Young-diagram inequalities for an SU(5) strip with two sites, three triangles and one pentagon per cell

For each n ∈ ℤ, the sites aₙ and bₙ have five states (colours), P swaps two sites, and

H = Σₙ [P(aₙ, bₙ) + P(aₙ, aₙ₊₁) + P(aₙ, bₙ₊₁) + P(bₙ, aₙ₊₁) + P(bₙ, bₙ₊₂)].

Bound the ground-state energy per cell, e, in exact rationals.

Bounds are rounded outwards (lower ones down, upper ones up). The gap and percentages come from the printed bounds.

Averaged over n, let x = ⟨P(aₙ, bₙ)⟩, y = ⟨P(aₙ, aₙ₊₁)⟩, z = ⟨P(aₙ, bₙ₊₁) + P(bₙ, aₙ₊₁)⟩/2 and u = ⟨P(bₙ, bₙ₊₂)⟩, so that e = x + y + 2z + u. A block here is two groups of sites, with one coupling inside each and one between them. The sum P(A) of all swaps in a group equals Σ(column − row) over the boxes of its Young diagram, which has at most five rows and is written by row lengths. The swaps across are P(A; B) = P(A ∪ B) − P(A) − P(B), and α⊗β → γ gives the diagrams of A, B and A ∪ B. A block's lowest level, averaged over its images under the lattice's symmetries, is a linear inequality on the means, and a linear program combines these.

Single bonds give x ≥ −1, y ≥ −1, z ≥ −1 and u ≥ −1, so e ≥ −1 − 1 − 2 − 1 = −5. Such blocks of three, four or five gain nothing in x, y, z and u alone.

Blocks of six sites:
- P(a₁, b₁, b₂, a₃, b₃; a₂) is least for [2111]⊗[1] → [21111], at −9 + 5 = −4, so x + 2y + 2z ≥ −4 (the last optimum had −5).
- P(b₁, a₂, a₃, a₄, b₅; b₃) is least for [2111]⊗[1] → [21111], at −9 + 5 = −4, so x + 2z + 2u ≥ −4 (was −5).
Then e = (1/2)(x + 2y + 2z) + (1/2)(x + 2z + 2u) ≥ −2 − 2 = −4. An optimal point is x = −4/5, y = −1, z = −3/5, u = −1.

All two-group blocks of up to six among nine consecutive sites (ordered a₁, b₁, a₂, …), with 13 unknowns, stay at −4.

From above, take products of antisymmetrized blocks. A swap is −1 inside one, and between blocks its mean is the chance of equal colours. Periods of 1, 2, 3, 4 and 5 cells were searched.
- Single sites, repeated every four cells: give colour 1 to a₁, a₃, colour 2 to b₁, b₂, colour 3 to a₂, a₄ and colour 4 to b₃, b₄. Then x = 0, y = 0, z = 0 and u = 0, so e ≤ 0.
- Pairs, repeated every four cells: antisymmetrize a₁b₁ in colours {1, 2}, a₂b₃ in colours {3, 4}, b₂a₃ in colours {1, 5} and a₄b₄ in colours {3, 4}. Then x = (−2×1 + 2×0)/4 = −1/2, y = 0, z = (4×0 − 2×1 + 1/2 + 1/4)/8 = −5/32 and u = 0, so e ≤ −13/16 = −0.8125.
- Up to five sites, repeated every five cells: antisymmetrize a₁b₁a₂b₂a₃ in a singlet and b₃a₄b₄a₅b₅ in a singlet. Then x = (−4×1 + 1/5)/5 = −19/25, y = (−3×1 + 2×1/5)/5 = −13/25, z = (−6×1 + 4×1/5)/10 = −13/25 and u = (4×1/5 − 1)/5 = −1/25, so e ≤ −59/25 = −2.36.

Numerically, weighted clusters of 7 sites certify e ≥ −3.684 (0.3 s), and a matrix-product state of bond dimension 32 certifies e ≤ −2.565 (70 s). The gap between the rational bounds −4 and −59/25 is 1.64, about 46% of the best upper bound's depth below the infinite-temperature energy of 1.

The matrix-product state has x = −0.716, y = −0.524, z = −0.560 and u = −0.205 (uncertified).

With coupling J on the u bonds, e = x + y + 2z + Ju. Other blocks then matter too:
- 2P(a₁, a₂; b₁) − P(a₁, a₂) is least for [11]⊗[1] → [111], at 2(−3 + 1) − (−1) = −3, tied with [2]⊗[1] → [21], so 2x − y + 2z ≥ −3.
- 2P(b₁, b₃; a₂) − P(b₁, b₃) is least for [11]⊗[1] → [111], at 2(−3 + 1) − (−1) = −3, tied with [2]⊗[1] → [21], so 4z − u ≥ −3.

J | optimal x, y, z, u | e ≥
0 to 1 | −10/11, −7/11, −10/11, −7/11 | −37/11 − (7/11)J
1 to 4 | −4/5, −1, −3/5, −1 | −3 − J